Weighted clusters for the mixed-spin (1/2, 1) XXZ model on a bond-depleted square lattice, J = (0.6, 0.5, 1, 1), Δ = 1.5

Spins 1/2 (A and D sites) and 1 (B and C sites) sit on an infinite square lattice with 1/3 of its bonds removed. Its 2D cell has six sites (A, B1, B2, C1, C2, D), and B1(−1,0) is B1 shifted by (−1,0) cells. Each cell's eight bonds form four symmetry classes:
class 1, J₁ = 0.6: B1–C1, B2–C2 (making dimers)
class 2, J₂ = 0.5: A–B1(−1,0), A–B2 (making three-site paths)
class 3, J₃ = 1: C1–D, C2–D(0,−1) (making three-site paths)
class 4, J₄ = 1: A–B1, A–B2(−1,0) (making three-site paths)
H = Σ J (SˣᵢSˣⱼ + SʸᵢSʸⱼ + Δ SᶻᵢSᶻⱼ) counts each bond once, with Δ = 1.5 and ħ = 1. Bound the ground-state energy per site, e.

Bounds are rounded outwards (lower ones down, upper ones up), and the levels in the term-by-term sum down. Gaps and percentages come from the printed numbers.

Let t₁, t₂, t₃, t₄ be the means of ⟨SˣSˣ + SʸSʸ⟩ over each class and z₁, z₂, z₃, z₄ those of ⟨SᶻSᶻ⟩ over each class. Then e = 0.2 t₁ + (1/6)t₂ + (1/3)t₃ + (1/3)t₄ + 0.3 z₁ + 0.25 z₂ + 0.5 z₃ + 0.5 z₄. One bond splits by its total Sᶻ, with levels −0.45 ± √0.9225, −0.9, −0.6, 0.6, 0.9 in class 1; −0.1875 ± √(41/256), 0.375 in class 2; −0.375 ± √0.640625, 0.75 in classes 3 and 4. Term by term, e ≥ −(1/3) × 1.4105 − (1/3) × 0.5877 − (2/3) × 1.1754 > −1.4497.

Any state bounds e from above. These repeat a unit along the given cell vectors, perhaps with commuting or disjoint gates on top, so that interval arithmetic can evaluate them on the infinite lattice.
optimized unit | repeated by | e ≤
six unentangled spins | (1,0) (0,1) | −0.925 + 10⁻⁶
six spins with 8 commuting gates exp(−iθSᶻSᶻ), one a bond, in local axes | (1,0) (0,1) | −1.0493
one 10-site and one 8-site cluster | (1,0) (0,3) | −1.0404
one 10-site, one 8-site and one 6-site cluster joined by three 3-site and one 2-site gate | (4,0) (0,1) | −1.0553

For Anderson's cluster bound, spread one cell's total couplings, 1.2 for t₁, 1 for t₂, 2 for t₃, 2 for t₄, 1.8 for z₁, 1.5 for z₂, 3 for z₃ and 3 for z₄, over the matching terms in a cluster, to make an operator W. Averaged over its symmetry copies, ⟨W⟩ = 6e in the ground state, so e ≥ λ/6 for its lowest eigenvalue λ. The weights can be tuned, and other terms added with weights that cancel over equivalent places, since neither changes that average. These are five of 37 clusters tried with tuned weights, each the best trade-off of bound and simplicity in its size range, except IV, picked as a weaker contrast:
I, C1 with its two neighbours and three further sites: C1, B1, D, A, A(1,0), C2(0,1)
II, C1 with its two neighbours and four further sites: C1, B1, D, A, A(1,0), C2(0,1), B2(−1,0)
III, C1 with its two neighbours and five further sites: C1, B1, D, A, A(1,0), C2(0,1), B2, B2(−1,0)
IV, D with its two neighbours and six further sites: D, C1, C2(0,1), B1, B2(0,1), A, A(1,1), A(1,0), A(0,1)
V, C1 with its two neighbours and seven further sites: C1, B1, D, A, A(1,0), C2(0,1), B2, B1(−1,0), B1(1,0), B2(−1,0)

The table has certified lower bounds on e, with the number of free weights in brackets. The gap is from a row's best bound to the best trial state's energy, relative to that energy's magnitude, 1.0553.
cluster | sites | bonds by class | equal weights | tuned weights | added one- and two-site terms | added three-site terms | gap | seconds
I | 6 | 1+1+2+1 | −1.1382 | −1.1321 (2) | −1.1303 (3) | −1.1298 (5) | 7.1% | 0.3
II | 7 | 1+1+2+2 | −1.1241 | −1.1006 (4) | −1.0993 (6) | −1.0984 (10) | 4.1% | 0.5
III | 8 | 1+2+2+3 | −1.1174 | −1.0796 (8) | −1.0787 (11) | −1.0783 (21) | 2.2% | 2
IV | 9 | 2+2+2+2 | −1.1288 | none free | none free | none free | 7.0% | 0.3
V | 10 | 1+3+2+4 | −1.1099 | −1.0716 (12) | −1.0665 (31) | not run | 1.1% | 44
On V, tuned weights close 70% of the gap from −1.1099 and added one- and two-site terms 9.3%. The 8 sites of III beat the 9 of IV by 0.0505.

Number the sites of III from 1 to 8. Each row's terms share its weight evenly.
for | terms | equal weight | mean in a ground state of that W | tuned weight
t₁ | 1–2 | 1.2 | −0.798 | 1.2
t₂ | 2–5 | 0.5 | −0.154 | 0.4
t₂ | 4–7 | 0.5 | −0.199 | 0.6
t₃ | 1–3 | 1 | −0.237 | 1.1
t₃ | 3–6 | 1 | −0.401 | 0.9
t₄ | 2–4 | 2/3 | −0.170 | 1
t₄ | 4–8 | 2/3 | −0.294 | 0.9
t₄ | 5–7 | 2/3 | −0.408 | 0.1
z₁ | 1–2 | 1.8 | −0.810 | 1.8
z₂ | 2–5 | 0.75 | −0.329 | 0.7
z₂ | 4–7 | 0.75 | −0.392 | 0.8
z₃ | 1–3 | 1.5 | −0.337 | 2.5
z₃ | 3–6 | 1.5 | −0.419 | 0.5
z₄ | 2–4 | 1 | −0.347 | 3.1
z₄ | 4–8 | 1 | −0.438 | 0.4
z₄ | 5–7 | 1 | −0.433 | −0.5
Equal weights let t₄ be −0.408 on 5–7 but −0.170 on the equivalent 2–4. Tuning gives these two terms the weights 0.10 and 1.0, and both means become −0.251 in a mixture of the tuned W's lowest states. For total Sᶻ = 1/2, 3/2, 5/2, 7/2, 9/2, W's lowest levels are −6.4777, −6.4035, −6.2842, −5.9571, −3.4410, and no other sector goes below the least of them. With these rounded weights, interval Cholesky factorization proves W ≥ −6.4777, so e ≥ −1.0797. The table's −1.0796 comes from a separate certificate, with the weights tuned to seven decimals.

That optimum still tells apart operators that the lattice makes equivalent. Added terms equalize the set below, the best of up to four tried, using one of the three further free weights.
added terms | mean beforehand | weight
(Sᶻ₁)² | 0.873 | −0.38
(Sᶻ₆)² | 0.894 | 0.38
The 16 earlier weights are now 1.2, 0.43, 0.57, 1.33, 0.67, 1.01, 0.87, 0.12, 1.8, 0.7, 0.8, 1.71, 1.29, 3.08, 0.39, −0.47. With this rounding, W ≥ −6.4736, so e ≥ −1.0790, a gain of 0.0007. The table's −1.0787 comes from a separate certificate, with all eleven free weights tuned to seven decimals.

The best lower bound is the table's entry for V with added one- and two-site terms, whose certificate isn't printed. So −1.0665 ≤ e ≤ −1.0553, which is 0.1303 to 0.1415 below the unentangled state's −0.925. Quantum Monte Carlo on 1056 sites at temperature 1/20 gives an uncertified −1.0626 ± 0.0002, 35% of the way from the lower bound to the upper.
uncertified mean | optimum of cluster V | best trial state | difference × coefficient in e
t₁ | −0.5422 | −0.4743 | 0.0136
t₂ | −0.1108 | −0.0135 | 0.0162
t₃ | −0.3039 | −0.2867 | 0.0057
t₄ | −0.2196 | −0.2025 | 0.0057
z₁ | −0.8573 | −0.8834 | −0.0078
z₂ | −0.3975 | −0.4187 | −0.0053
z₃ | −0.4001 | −0.4104 | −0.0052
z₄ | −0.4168 | −0.4406 | −0.0119
The last column adds up to 0.0110, which differs from cluster V's gap of 0.0112 owing to rounding.

Retuning cluster III, without added terms, at other values of Δ gives these bounds, beside some of its uncertified means:
Δ | e ≥ | z₁ | z₂ | z₃ | z₄
0 | −0.7017 | −0.22 | −0.06 | −0.11 | −0.08
0.5 | −0.7708 | −0.31 | −0.09 | −0.15 | −0.11
1 | −0.8781 | −0.53 | −0.20 | −0.24 | −0.22
2 | −1.3439 | −0.92 | −0.45 | −0.44 | −0.45
2.5 | −1.6285 | −0.95 | −0.47 | −0.46 | −0.47
3.5 | −2.2195 | −0.98 | −0.48 | −0.48 | −0.49
Used as a trial state at another Δ, the original ground state has energy e + (0.2 z₁ + (1/6)z₂ + (1/3)z₃ + (1/3)z₄)(Δ − 1.5), which can't be below that row's bound. Since e ≤ −1.0553, Δ = 2.5 gives 0.2 z₁ + (1/6)z₂ + (1/3)z₃ + (1/3)z₄ ≥ (−1.6285 + 1.0553)/1 ≥ −0.574 and Δ = 1 gives 0.2 z₁ + (1/6)z₂ + (1/3)z₃ + (1/3)z₄ ≤ (−0.8781 + 1.0553)/(−0.5) ≤ −0.354.